Which operators carry a lower bound: one Ge–C σ bond and one Ge–H σ bond of methylgermane

Methylgermane (CH₆Ge, SMILES C[GeH3]). Bond lengths in Å: C–Ge 1.96; Ge–H7 1.49. We keep 4 electrons in 4 localized RHF/def2-SVP orbitals, and freeze the other 40. Filled in the mean field: 1 = σ(C–Ge), 2 = σ(Ge–H7). Empty: 3 = σ*(C–Ge), 4 = σ*(Ge–H7).

Let a_p and b_p remove an up and a down electron from orbital p, and E_pq = a_p†a_q + b_p†b_q. Then H = Σ h_pq E_pq + ½ Σ (pq|rs) (E_pq E_rs − δ_qr E_ps) is defined by these rounded integrals, with h_pq = h_qp and (pq|rs) = (qp|rs) = (rs|pq). Any others are set to zero. That can drop small repulsion integrals, apart from their mean field, which we add to h. With that and the rounding, this H is only a model of the active space. Energies are in millihartree.
h11 = −1662, h22 = −1639, h33 = −1001, h44 = −991, h12 = −77, h13 = 5, h14 = −46, h23 = 53, h24 = 15, h34 = 72
(11|11) = 575, (11|22) = 262, (11|33) = 459, (11|44) = 286, (22|22) = 577, (22|33) = 282, (22|44) = 482, (33|33) = 415, (33|44) = 295, (44|44) = 448
(12|12) = 6, (13|13) = 104, (14|14) = 13, (23|23) = 15, (24|24) = 112, (34|34) = 19
(11|12) = 9, (11|13) = 75, (11|14) = −9, (11|23) = −30, (11|24) = 40, (11|34) = −28, (22|12) = 3, (22|13) = −44, (22|14) = 33, (22|24) = −89, (22|34) = −15, (33|12) = 5, (33|13) = 51, (33|14) = −6, (33|23) = −16, (33|24) = 36, (33|34) = −15, (44|12) = 3, (44|13) = −40, (44|14) = 21, (44|24) = −67, (44|34) = −8
(12|13) = −7, (12|14) = 6, (12|23) = −8, (12|24) = 10, (12|34) = −7, (13|14) = −13, (13|23) = −4, (13|24) = −7, (13|34) = −9, (14|23) = −6, (14|24) = −6, (14|34) = −11, (23|24) = −7, (23|34) = 14, (24|34) = 2

E₀ is the lowest energy of this finite-basis H for 4 electrons with total spin 0. ⟨H⟩ is linear in the moments γ_pq = ⟨E_pq⟩ and Γ(pq|rs) = ⟨E_pq E_rs⟩ − δ_qr γ_ps, the spin-free one- and two-electron reduced density matrices (RDMs). As H is real, we can take the state to be real, with γ_pq = γ_qp and Γ(pq|rs) = Γ(rs|pq) = Γ(qp|sr). Minimizing ⟨H⟩ over all values of the moments that meet a chosen set of necessary conditions is a semidefinite program, and gives a lower bound (the variational 2-RDM method, or bootstrap).

Our operators are the excitations E_pq, the triplet excitations M_pq = √6 b_p†a_q, the singlet pairs S_pq = b_q a_p + b_p a_q, the triplet pairs T_pq = √6 a_q a_p, the hole pairs S† and T†, and c_p = √2 a_p and c†. The square roots only clear fractions. Averaging a state over all directions of its spin leaves γ and Γ unchanged, so we always do so, for trial states too. Then γ and Γ determine the averages of our operators' products. Normal ordering gives
⟨E_pq†E_rs⟩ = δ_pr γ_qs + Γ(qp|rs)
⟨M_pq†M_rs⟩ = 3δ_pr γ_qs − Γ(qp|rs) − 2Γ(qs|rp)
⟨S_pq†S_rs⟩ = Γ(pr|qs) + Γ(ps|qr)
⟨T_pq†T_rs⟩ = Γ(pr|qs) − Γ(ps|qr)
For holes, add 2δ_pq w_rs + 2δ_rs w_pq − δ_ps w_rq − δ_rq w_ps to each Γ(pq|rs), where w = δ − γ.

The N-representability conditions that we impose are:
- Sum rules, two for the number of electrons and one for the total spin: R = Σ γ_pp − 4, R_pq = Σ_r Γ(pq|rr) − 3γ_pq and V_pq = Σ_r Γ(pr|rq) are zero.
- Box bounds: 0 ≤ γ_pp ≤ 2, 0 ≤ Γ(pp|qq) ≤ 4, and any other γ is within ±1 and Γ within ±2.
- ⟨A†A⟩ ≥ 0 for each single operator A above.
- The square O†O has ⟨O†O⟩ ≥ 0 for every real combination O of the operators in a chosen basis, so that their moment matrix ⟨A†B⟩ is positive semidefinite. It has a block for each type of operator, and the constant 1 counts as type E. Complete blocks give the P (S, T), Q (S†, T†) and G (E, M) conditions.

This H is small enough to diagonalize, so we do that first. To make a trial state, we take the main kets of the exact lowest state, and optimize and round their amplitudes. This trial state, which we don't normalize, gives an upper bound. In its kets, pq creates the singlet pair a_p†b_q† + a_q†b_p†, and pp creates a_p†b_p†.
ψ = 200|11 22⟩ − 18|11 44⟩ − 17|22 33⟩ − 2|11 33⟩ − 2|12 33⟩ − 2|12 44⟩ + 2|22 34⟩ + 2|33 44⟩ − |12 34⟩
Its energy is U ≈ −4433.589, and its correlation energy, counted from its first ket, is 20. The orbitals hold 1.98, 1.98, 0.02 and 0.02 electrons. By the gap we mean U minus the lower bound, and by a gain or loss a rise or fall of the lower bound. We also use E₀ to judge our progress and decide when to stop.

We start with all 73 operators in the basis. The bound is then −4434.219, and the gap is 0.630. Adding the T1 and T2 conditions as well, ⟨O†O + OO†⟩ ≥ 0 for every cubic O, would leave 0.277. The question is which of our operators the bound needs, if we let the gap grow to a limit of about 2.9. Choices are made before rounding, and ties or very near ties are broken arbitrarily. Gains, losses and computed bounds follow from the rounded gaps, so a very small gain or loss shows as zero. Moments, matrix entries, weights and other diagnostics are each rounded from unrounded values, so they can disagree in the last digits, or show as zero when small. Numbers are computed in floating point unless they are called proved. Proved bounds are rounded outwards, and the windows between them come from the printed numbers, as do percentages. By the minimizer we mean the optimal moments, taken near their analytic centre if they aren't unique.

Leaving aside the smallest blocks:
block | operators | gap without it | gap with no other block
E | 17 | 3.00 | 22.16
M | 16 | 2.446 | 13.23
S | 10 | 1.131 | 444
S† | 10 | 1.034 | 362
T | 6 | 0.630 | 3778
T† | 6 | 0.630 | 3778

The dual solution is a certificate: it writes ⟨H⟩ as the bound plus nonnegative terms, such as weighted squares. A term's slack is its value in ψ, so the slacks add up to the gap and show where the bound, or ψ, falls short. In a tight certificate, an operator's square can therefore have a large weight only if the operator nearly annihilates ψ. A certificate's split into squares isn't unique, so squares that we quote in different places can come from different splits.

These are some of the certificate's main squares:
weight | operator | slack
267 | E44 + 0.99 E22 + 0.25 E43 − 1.99 + … | 0.26
146 | E24 − 0.19 E23 − 0.12 E14 − 0.12 E13 + … | 0.03
85 | M13 − 0.47 M33 − 0.35 M11 − 0.13 M14 + … | 0.05
79 | S22† − 0.15 S24† + 0.11 S11† + 0.09 S44† + … | 0.02
69 | M24 − 0.64 M33 − 0.57 M11 − 0.09 M42 + … | 0.06
The sum E22 + E44 counts the electrons in σ(Ge–H7) and σ*(Ge–H7) together, and that number fluctuates much less than its parts: its variance is 0.0010 in ψ, against 0.033 for E44 alone.
Since E24 takes an electron from the nearly empty σ*(Ge–H7), it nearly annihilates ψ, and its square averages to only 0.016 there.
Since M13 puts an electron into the nearly full σ(C–Ge), it nearly annihilates ψ, and its square averages to only 0.045 there.

We first remove the whole of blocks T†, c and c†, which leaves a gap of 0.630. We then try removing each operator in turn, and drop E33, M12, M22, S14, S23, S34, T12 and T34, which add little. That leaves a gap of 0.636. From here we remove one operator at a time. Removing an operator is like adding an infinite ε to its diagonal entry in the moment matrix. As ε grows, the bound falls at the rate Z, the operator's diagonal entry in the certificate's Gram matrix. But Z shrinks as other operators take over, at first over the range r = −Z/(dZ/dε). So Zr is a rough guide to the loss. It is usually too low, and far too low if the others can't take over fully. One extra solve gives Z and r for every operator, from the interior-point solver's Hessian on the central path at a barrier weight of gap/200. The first time, we try every removal by solving again. After that we try the four with the least Zr, five at random, and those that lost least when last tried. We take the one that loses least, and the tables show it with a random sample of the others that we tried.

With 51 operators left, the gap is 0.636. We try 51 removals, and show 8.
operator | Z | r | Zr | loss
E24 | 149 | 0.00043 | 0.064 | 0.365
M14 | 2.9 | 0.011 | 0.032 | 0.076
M24 | 68 | 0.00070 | 0.048 | 0.383
M34 | 0.18 | 0.036 | 0.006 | 0.006
M43 | 0.43 | 0.035 | 0.015 | 0.028
S13 | 12 | 0.00042 | 0.005 | 0.080
S24 | 20 | 0.00031 | 0.006 | 0.095
S14† | 3.3 | 0.0075 | 0.025 | 0.031
We remove M34, which moves an electron from σ*(Ge–H7) to σ*(C–Ge) and flips its spin.
The new minimizer has Γ(44|44) = 0.01684 (0.01653 in ψ) and Γ(34|44) = −0.0011 (0.0002 in ψ; coefficient −16 in ⟨H⟩, counting every term with this moment). For A = M44, B = M23, C = M34 and D = M42,
⟨A†A⟩ = 3γ44 − 3Γ(44|44) = 0.000288
⟨A†B⟩ = −Γ(23|44) − 2Γ(24|43) = 0.00040, ⟨B†B⟩ = 3γ33 − 2Γ(22|33) − Γ(23|32) = 0.0040
⟨A†C⟩ = −3Γ(34|44) = 0.00334, ⟨B†C⟩ = −3Γ(23|43) = 0.0005, ⟨C†C⟩ = 3γ44 − 2Γ(33|44) − Γ(34|43) = 0.047
⟨A†D⟩ = 3γ24 − 3Γ(24|44) = 0.0200, ⟨B†D⟩ = −3Γ(23|24) = −0.028, ⟨C†D⟩ = −3Γ(24|34) = 0.001, ⟨D†D⟩ = 3γ22 − 2Γ(22|44) − Γ(24|42) = 5.95
So O = A − 0.1B − 0.07C − 0.004D has ⟨O†O⟩ = −0.000069, against 0.0013 in ψ.

Next we remove T14, which leaves a gap of 0.651.

With 49 operators left, the gap is 0.651. We try 11 removals, and show 8.
operator | Z | r | Zr | loss
E22 | 232 | 0.0038 | 0.88 | 0.556
M21 | 0.45 | 0.026 | 0.012 | 0.019
M23 | 1.0 | 0.0067 | 0.007 | 0.014
M33 | 76 | 0.0029 | 0.22 | 0.101
S13 | 11 | 0.00049 | 0.005 | 0.083
S23† | 2.0 | 0.0092 | 0.018 | 0.028
T23 | 0.42 | 0.024 | 0.010 | 0.010
T24 | 16 | 0.0011 | 0.018 | 0.152
We remove T23, which takes a triplet pair from σ(Ge–H7) and σ*(C–Ge).
The new minimizer has Γ(14|32) = −0.0006 (0.0001 in ψ; coefficient −12 in ⟨H⟩) and Γ(12|34) = 0.0004 (−0.0002 in ψ; coefficient −14 in ⟨H⟩). For A = T24, B = T13 and C = T23,
⟨A†A⟩ = Γ(22|44) − Γ(24|42) = 0.0009
⟨A†B⟩ = Γ(12|34) − Γ(14|32) = 0.00095, ⟨B†B⟩ = Γ(11|33) − Γ(13|31) = 0.0010
⟨A†C⟩ = Γ(22|34) − Γ(23|42) = −0.0041, ⟨B†C⟩ = Γ(12|33) − Γ(13|32) = 0.0035, ⟨C†C⟩ = Γ(22|33) − Γ(23|32) = 0.043
So O = A − 0.9B + 0.2C has ⟨O†O⟩ = −0.0012, against 0.0010 in ψ.

With 48 operators left, the gap is 0.661. We try 14 removals, and show 7.
operator | Z | r | Zr | loss
E12 | 14 | 0.016 | 0.22 | 0.349
E23 | 10 | 0.0046 | 0.046 | 0.119
M21 | 0.45 | 0.026 | 0.012 | 0.018
M23 | 1.0 | 0.0068 | 0.007 | 0.013
M43 | 0.39 | 0.044 | 0.017 | 0.026
S24 | 25 | 0.00031 | 0.008 | 0.108
S34† | 0.045 | 0.75 | 0.034 | 0.044
We remove M23, which moves an electron from σ*(C–Ge) to σ(Ge–H7) and flips its spin.
The new minimizer has Γ(23|24) = 0.012 (0.000 in ψ; coefficient −14 in ⟨H⟩). For A = M24, B = M23, C = M42 and D = M32,
⟨A†A⟩ = 3γ44 − 2Γ(22|44) − Γ(24|42) = 0.0499
⟨A†B⟩ = 3γ34 − 2Γ(22|34) − Γ(23|42) = −0.0008, ⟨B†B⟩ = 3γ33 − 2Γ(22|33) − Γ(23|32) = 0.0039
⟨A†C⟩ = −3Γ(24|24) = 0.5384, ⟨B†C⟩ = −3Γ(23|24) = −0.035, ⟨C†C⟩ = 3γ22 − 2Γ(22|44) − Γ(24|42) = 5.95
⟨A†D⟩ = −3Γ(23|24) = −0.035, ⟨B†D⟩ = −3Γ(23|23) = 0.091, ⟨C†D⟩ = −2Γ(22|34) − Γ(23|42) = 0.00, ⟨D†D⟩ = 3γ22 − 2Γ(22|33) − Γ(23|32) = 5.91
So O = A − 0.8B − 0.1C + 0.02D has ⟨O†O⟩ = −0.0021, against 0.0022 in ψ.

Next we remove M21, which leaves a gap of 0.697.

With 46 operators left, the gap is 0.697. We try 12 removals, and show 7.
operator | Z | r | Zr | loss
E34 | 8.0 | 0.024 | 0.19 | 0.508
M11 | 37 | 0.0011 | 0.041 | 0.042
M31 | 0.76 | 0.14 | 0.11 | 0.806
S12 | 0.032 | 0.90 | 0.029 | 0.038
S13 | 9.4 | 0.00053 | 0.005 | 0.093
S12† | 6.1 | 0.0030 | 0.018 | 0.069
S23† | 1.3 | 0.011 | 0.014 | 0.028
We remove S23†, which puts a singlet pair into σ(Ge–H7) and σ*(C–Ge). That makes E22 matter more: its loss rises from 0.881 to 4.13.
The new minimizer has Γ(12|34) = 0.0005 (−0.0002 in ψ; coefficient −14 in ⟨H⟩) and γ34 = −0.0024 (−0.0013 in ψ; coefficient 144 in ⟨H⟩). For A = S13†, B = S24†, C = S14† and D = S23†,
⟨A†A⟩ = 2 − γ11 − γ33 + Γ(11|33) + Γ(13|31) = 0.00028
⟨A†B⟩ = Γ(12|34) + Γ(14|32) = 0.00004, ⟨B†B⟩ = 2 − γ22 − γ44 + Γ(22|44) + Γ(24|42) = 0.00042
⟨A†C⟩ = −γ34 + Γ(11|34) + Γ(13|41) = 0.00145, ⟨B†C⟩ = −γ12 + Γ(12|44) + Γ(14|42) = −0.0012, ⟨C†C⟩ = 2 − γ11 − γ44 + Γ(11|44) + Γ(14|41) = 0.0146
⟨A†D⟩ = −γ12 + Γ(12|33) + Γ(13|32) = −0.00153, ⟨B†D⟩ = −γ34 + Γ(22|34) + Γ(23|42) = 0.0009, ⟨C†D⟩ = Γ(12|43) + Γ(13|42) = 0.0036, ⟨D†D⟩ = 2 − γ22 − γ33 + Γ(22|33) + Γ(23|32) = 0.0159
So O = A − 0.6B − 0.2C + 0.2D has ⟨O†O⟩ = −0.00038, against 0.00019 in ψ.

With 45 operators left, the gap is 0.725. We try 15 removals, and show 6.
operator | Z | r | Zr | loss
E11 | 0.41 | 0.037 | 0.015 | 0.042
E32 | 0.017 | 1.2 | 0.020 | 0.032
M11 | 32 | 0.0011 | 0.035 | 0.044
M32 | 0.0059 | 4.5 | 0.027 | 0.045
S12 | 0.036 | 0.88 | 0.032 | 0.047
S34† | 0.046 | 0.93 | 0.043 | 0.058
We remove E32, which moves an electron from σ(Ge–H7) to σ*(C–Ge).
The new minimizer has Γ(23|24) = 0.016 (0.000 in ψ; coefficient −14 in ⟨H⟩). For A = E24, B = E23, C = E42 and D = E32,
⟨A†A⟩ = γ44 + Γ(24|42) = 0.01677
⟨A†B⟩ = γ34 + Γ(23|42) = −0.00101, ⟨B†B⟩ = γ33 + Γ(23|32) = 0.00151
⟨A†C⟩ = Γ(24|24) = −0.1799, ⟨B†C⟩ = Γ(23|24) = 0.0159, ⟨C†C⟩ = γ22 + Γ(24|42) = 1.982
⟨A†D⟩ = Γ(23|24) = 0.0159, ⟨B†D⟩ = Γ(23|23) = −0.0345, ⟨C†D⟩ = Γ(23|42) = 0.002, ⟨D†D⟩ = γ22 + Γ(23|32) = 1.97
So O = A − 0.7B + 0.1C − 0.02D has ⟨O†O⟩ = −0.00028, against 0.00076 in ψ.

Next we remove E11, which leaves a gap of 0.796.

With 43 operators left, the gap is 0.796. We try 11 removals, and show 7.
operator | Z | r | Zr | loss
M11 | 28 | 0.0011 | 0.031 | 0.039
S11 | 0.29 | 0.086 | 0.025 | 0.237
S12 | 0.044 | 0.93 | 0.041 | 0.054
S13 | 8.9 | 0.00061 | 0.005 | 0.085
S33 | 34 | 0.00065 | 0.022 | 0.572
S12† | 12 | 0.0031 | 0.037 | 0.303
S14† | 5.4 | 0.011 | 0.059 | 0.080
We remove M11, which flips the spin in σ(C–Ge).
The new minimizer has Γ(33|33) = 0.0161 (0.0150 in ψ). For A = M11, B = M33 and C = M43,
⟨A†A⟩ = 3γ11 − 3Γ(11|11) = 0
⟨A†B⟩ = −Γ(11|33) − 2Γ(13|31) = −0.00024, ⟨B†B⟩ = 3γ33 − 3Γ(33|33) = 0.00027
⟨A†C⟩ = −Γ(11|34) − 2Γ(13|41) = 0.0001, ⟨B†C⟩ = −3Γ(33|34) = 0.0025, ⟨C†C⟩ = 3γ33 − 2Γ(33|44) − Γ(34|43) = 0.04
So O = A + 0.8B − 0.05C has ⟨O†O⟩ = −0.00032, against 0.0018 in ψ.

Next we remove E41, which leaves a gap of 0.874.

With 41 operators left, the gap is 0.874. We try 12 removals, and show 8.
operator | Z | r | Zr | loss
1 | 791 | 0.0012 | 0.95 | 4.56
E14 | 14 | 0.0051 | 0.071 | 0.144
M32 | 0.011 | 4.5 | 0.050 | 0.068
S12 | 0.062 | 1.0 | 0.062 | 0.077
S24 | 25 | 0.00043 | 0.011 | 0.205
S33 | 35 | 0.00087 | 0.030 | 0.575
S44 | 62 | 0.0011 | 0.068 | 0.609
S34† | 0.072 | 1.2 | 0.086 | 0.135
We remove M32, which moves an electron from σ(Ge–H7) to σ*(C–Ge) and flips its spin.
The new minimizer has Γ(24|24) = −0.1812 (−0.1788 in ψ; coefficient 112 in ⟨H⟩) and Γ(23|24) = 0.021 (0.000 in ψ; coefficient −14 in ⟨H⟩). For A = M24, B = M42, C = M32 and D = M41,
⟨A†A⟩ = 3γ44 − 2Γ(22|44) − Γ(24|42) = 0.05072
⟨A†B⟩ = −3Γ(24|24) = 0.5437, ⟨B†B⟩ = 3γ22 − 2Γ(22|44) − Γ(24|42) = 5.946
⟨A†C⟩ = −3Γ(23|24) = −0.064, ⟨B†C⟩ = −2Γ(22|34) − Γ(23|42) = 0.00, ⟨C†C⟩ = 3γ22 − 2Γ(22|33) − Γ(23|32) = 5.91
⟨A†D⟩ = −3Γ(14|24) = −0.062, ⟨B†D⟩ = 3γ12 − 2Γ(12|44) − Γ(14|42) = 0.00, ⟨C†D⟩ = −2Γ(12|34) − Γ(14|32) = 0.00, ⟨D†D⟩ = 3γ11 − 2Γ(11|44) − Γ(14|41) = 5.91
So O = A − 0.09B + 0.01C + 0.01D has ⟨O†O⟩ = −0.00032, against 0.00079 in ψ.

With 40 operators left, the gap is 0.942. We try 12 removals, and show 8.
operator | Z | r | Zr | loss
E43 | 21 | 0.020 | 0.42 | 0.877
M24 | 62 | 0.0016 | 0.10 | 0.551
M31 | 0.70 | 0.32 | 0.22 | 0.736
S13 | 7.1 | 0.00090 | 0.006 | 0.095
S24 | 19 | 0.00052 | 0.010 | 0.197
S14† | 7.3 | 0.012 | 0.088 | 0.143
S33† | 0.56 | 0.23 | 0.13 | 0.591
T13 | 9.3 | 0.0031 | 0.029 | 0.118
We remove S13, which takes a singlet pair from σ(C–Ge) and σ*(C–Ge).
The new minimizer has Γ(14|34) = 0.0053 (0.000 in ψ; coefficient −22 in ⟨H⟩), Γ(11|33) = 0.001, Γ(12|32) = 0.000, Γ(13|31) = 0.000, Γ(22|22) = 1.98, Γ(24|24) = −0.182 and Γ(44|44) = 0.017. For O = S13 − S44 − 0.1 S22,
⟨O†O⟩ = [Γ(11|33) + Γ(13|31)] + 2Γ(44|44) + 0.02Γ(22|22) − 4Γ(14|34) − 0.4Γ(12|32) + 0.4Γ(24|24) = 0.0010 + 0.0340 + 0.0396 − 0.0212 + 0.0000 − 0.0728 = −0.0194, against 0.0016 in ψ.

With 39 operators left, the gap is 1.037. We try 11 removals, and show 6.
operator | Z | r | Zr | loss
E12 | 15 | 0.013 | 0.20 | 0.410
M33 | 55 | 0.0024 | 0.13 | 0.363
M41 | 0.018 | 3.2 | 0.058 | 0.081
M42 | 0.45 | 0.17 | 0.077 | 0.677
M43 | 0.84 | 0.029 | 0.024 | 0.121
T13 | 12 | 0.0036 | 0.043 | 0.194
We remove M41, which moves an electron from σ(C–Ge) to σ*(Ge–H7) and flips its spin.
The new minimizer has Γ(13|13) = −0.177 (−0.169 in ψ; coefficient 104 in ⟨H⟩) and Γ(11|34) = −0.0025 (0.0004 in ψ; coefficient −56 in ⟨H⟩). For A = M13, B = M14, C = M31 and D = M41,
⟨A†A⟩ = 3γ33 − 2Γ(11|33) − Γ(13|31) = 0.04789
⟨A†B⟩ = 3γ34 − 2Γ(11|34) − Γ(13|41) = −0.0043, ⟨B†B⟩ = 3γ44 − 2Γ(11|44) − Γ(14|41) = 0.0112
⟨A†C⟩ = −3Γ(13|13) = 0.5296, ⟨B†C⟩ = −3Γ(13|14) = −0.076, ⟨C†C⟩ = 3γ11 − 2Γ(11|33) − Γ(13|31) = 5.948
⟨A†D⟩ = −3Γ(13|14) = −0.076, ⟨B†D⟩ = −3Γ(14|14) = 0.04, ⟨C†D⟩ = −2Γ(11|34) − Γ(13|41) = 0.00, ⟨D†D⟩ = 3γ11 − 2Γ(11|44) − Γ(14|41) = 5.91
So O = A − 0.3B − 0.09C + 0.01D has ⟨O†O⟩ = −0.00094, against 0.00055 in ψ.

With 38 operators left, the gap is 1.118. We try 10 removals, and show 7.
operator | Z | r | Zr | loss
E14 | 20 | 0.0056 | 0.11 | 0.320
M43 | 0.70 | 0.033 | 0.023 | 0.120
S12 | 0.13 | 2.5 | 0.33 | 0.263
S14† | 6.6 | 0.011 | 0.073 | 0.123
S24† | 86 | 0.0026 | 0.22 | 0.599
S34† | 0.17 | 2.1 | 0.36 | 0.716
T24 | 13 | 0.0035 | 0.046 | 0.189
We remove M43, which moves an electron from σ*(C–Ge) to σ*(Ge–H7) and flips its spin. That makes S11† matter more: its loss rises from 0.909 to 1.699.

Next we remove these, with the gap after each: M14 → 1.372; T13 → 1.525; T24 → 1.525.

With 34 operators left, the gap is 1.525. We try 10 removals, and show 7.
operator | Z | r | Zr | loss
E24 | 62 | 0.00087 | 0.054 | 1.70
E42 | 0.68 | 0.10 | 0.068 | 0.973
M44 | 37 | 0.0012 | 0.044 | 0.091
S24 | 19 | 0.0011 | 0.021 | 0.129
S12† | 7.4 | 0.0078 | 0.058 | 0.348
S14† | 5.0 | 0.0086 | 0.043 | 0.359
S24† | 96 | 0.0025 | 0.24 | 0.493
We remove M44, which flips the spin in σ*(Ge–H7).

With 33 operators left, the gap is 1.616. We try 11 removals, and show 8.
operator | Z | r | Zr | loss
E13 | 82 | 0.0020 | 0.16 | 5.20
E31 | 0.80 | 0.22 | 0.18 | 0.979
S12 | 0.12 | 1.8 | 0.22 | 0.198
S22 | 0.73 | 0.30 | 0.22 | 0.312
S24 | 31 | 0.0022 | 0.068 | 0.230
S12† | 6.4 | 0.015 | 0.10 | 0.371
S14† | 11 | 0.0087 | 0.10 | 0.462
S22† | 101 | 0.0040 | 0.40 | 1.49
We remove S12, which takes a singlet pair from σ(C–Ge) and σ(Ge–H7).

Next we remove S24, which leaves a gap of 1.948.

With 31 operators left, the gap is 1.948. We try 8 removals, and show 5.
operator | Z | r | Zr | loss
S11 | 0.15 | 0.20 | 0.030 | 0.094
S22 | 0.094 | 0.36 | 0.034 | 0.109
S33 | 16 | 0.0018 | 0.029 | 0.131
S13† | 65 | 0.0034 | 0.22 | 1.71
S33† | 1.2 | 1.1 | 1.3 | 2.41
We remove S11, which takes a singlet pair from σ(C–Ge). That makes S44† matter more: its loss rises from 0.974 to 26.82.

With 30 operators left, the gap is 2.042. We try 9 removals, and show 8.
operator | Z | r | Zr | loss
E14 | 56 | 0.015 | 0.84 | 2.90
E24 | 191 | 0.0047 | 0.90 | 2.45
E34 | 13 | 0.037 | 0.48 | 2.58
E43 | 14 | 0.024 | 0.34 | 2.05
S22 | 0.16 | 0.34 | 0.054 | 0.037
S33 | 1.0 | 0.043 | 0.043 | 0.037
S44 | 15 | 0.0037 | 0.056 | 0.037
S12† | 8.1 | 0.0064 | 0.052 | 0.96
We remove S22, which takes a singlet pair from σ(Ge–H7).

Next we remove these, with the gap after each: S33 → 2.079; S44 → 2.079; M33 → 2.319.

With 26 operators left, the gap is 2.319. We try 9 removals, and show 6.
operator | Z | r | Zr | loss
E12 | 33 | 0.032 | 1.1 | 1.27
M24 | 72 | 0.011 | 0.79 | 1.22
M31 | 0.27 | 0.59 | 0.16 | 1.14
S12† | 5.6 | 0.013 | 0.073 | 16.74
S13† | 28 | 0.0061 | 0.17 | 97.9
S24† | 32 | 0.0028 | 0.090 | 0.310
We remove S24†, which puts a singlet pair into σ(Ge–H7) and σ*(Ge–H7). That makes E22 matter more: its loss rises from 76.7 to 180.9.

Every removal that we try now would take the gap past our limit, so we stop. A check of all the removals shows that the cheapest, of M13, would raise it to 3.26. We end with these 25 operators, for which the bound is −4436.218 and the gap is 2.629:
Block E: all but E11, E32, E33 and E41
Block M: M13, M24, M31, M42
Block S†: all but S23† and S24†

Losses don't add. Two operators that can stand in for each other lose more together than the sum, and two that need each other lose less. We try a random 40 of the 228 pairs that share an orbital or a block. These are the three that lose most relative to the sum, the two that lose least, and three more at random:
A | B | without A | without B | without both
E13 | E42 | 9.95 | 3.24 | 22.47
E13 | M13 | 9.95 | 0.63 | 32.1
E31 | S34† | 2.50 | 3.52 | 55.1
E43 | E44 | 32.5 | 61.0 | 528
E44 | M24 | 61.0 | 1.14 | 64.5
S11† | S33† | 38.6 | 32.4 | 154.8
S11† | S44† | 38.6 | 28.1 | 40.9
S22† | S33† | 31.8 | 32.4 | 34.9

For comparison, a greedy search upwards from an empty basis picks these, with the gap after each: M11, M24, M31 and M33 → 2249; M13 → 1898; M14 → 1546; M21 → 1268; M42 → 1017; M43 → 822; M12 → 601; M23 → 311; M22 → 187.3; M34 → 86.5; M32 → 40.9; M41 → 13.23; S22† and S44† → 9.73; S11† and S33† → 6.37; E11, E22, E33 and E44 → 4.07; S34† → 3.66; S12† → 3.50.

For a proof in whole numbers, we take the conditions that we chose, and leave out operators or split blocks wherever that loses little. We then search for whole numbers near their sum-of-squares certificate for 20⟨H⟩, by lattice reduction and simulated annealing, having found nothing good enough for 10⟨H⟩. Each Gram matrix Z below is given by its lower triangle. It is positive semidefinite, since in Gaussian elimination every pivot is positive, and so Σ Z_AB ⟨A†B⟩ ≥ 0.

1: 21237
E22: −10631 5322
E44: −10050 5029 4832
E13: 3071 −1514 −1427 3988
E24: 3928 −1982 −1582 −374 3166
E14: −1518 767 644 26 −398 1311
E23: −646 320 440 −358 −140 −120 951
E21: 3241 −1623 −1643 −128 477 120 −322 880
E12: −3514 1763 1603 −94 −748 327 −248 −500 822
E43: −519 258 363 43 43 −242 567 −377 −121 455
E34: 562 −284 −235 −204 −80 −369 280 −19 −239 168 257
E31: 332 −164 −158 380 −35 −14 −46 −6 −12 0 −17 37
E42: 458 −231 −191 −49 333 −66 −24 58 −84 0 −3 −4 36
Pivots: 21237, 0.24, 61, 579, 1038, 584, 293, 53, 61, 12, 27, 0.11, 0.11

M24: 1263
M13: −234 148
M42: −123 24 12
M31: 40 −16 −4 2
Pivots: 1263, 105, 0.007, 0.02

S11†: 3140
S22†: 280 2151
S13†: 270 44 559
S14†: 60 445 −286 339
S12†: −99 −229 −160 80 121
S33†: 306 75 30 12 −17 31
S44†: 65 209 11 38 −27 11 21
S34†: −123 −58 −13 −13 8 −13 −7 6
Pivots: 3140, 2126, 536, 84, 29, 0.04, 0.03, 0.05

Single squares, with |O|² = O†O: 626|M44|² + 1591|M22|² + 1009|M11|²
Sum rules: −11011 R + 4200 R11 + 200 R12 + 1596 R13 − 214 R14 + 919 R22 − 880 R23 + 1440 R24 + 4721 R33 − 548 R34 + 1171 R44 − 1703 V11 + 556 V12 + 324 V13 − 386 V14 + 240 V23 − 574 V24 − 651 V33 + 313 V44
Subtract the averages of all these from 20⟨H⟩. For example, these coefficients of 20⟨H⟩ split as follows:
γ12: −3080 = −3792 (E) + 1312 (S†) − 600 (sum rules)
Γ(12|21): 120 = 1702 (E) + 121 (S†) − 1703 (sum rules)
Γ(13|13): 2080 = 760 (E) + 96 (M) + 1224 (S†)
Γ(13|14): −520 = −28 (E) − 492 (S†)
Γ(14|24): −240 = −132 (E) − 108 (S†)
Γ(23|23): 300 = 300 (S†)
Γ(23|32): 300 = 951 (E) − 651 (sum rules)
Γ(24|24): 2240 = 666 (E) + 738 (M) + 836 (S†)
The remainder is −88703 − 14γ22 + 5γ33 + 10Γ(11|44) + 42Γ(22|44) + 18Γ(33|33) + 2Γ(33|44), which by the box bounds is at least −88731.
So E₀ ≥ −88731/20. The computed bound was −4436.218, so this shorter proof gives up 0.332.

With the trial state, we have proved −4436.550 ≤ E₀ ≤ −4433.589, a window of 2.961, or 15% of ψ's correlation energy. Our earlier diagonalization gave E₀ ≈ −4433.866, so the lower bound is off by 2.684 and the upper by 0.277.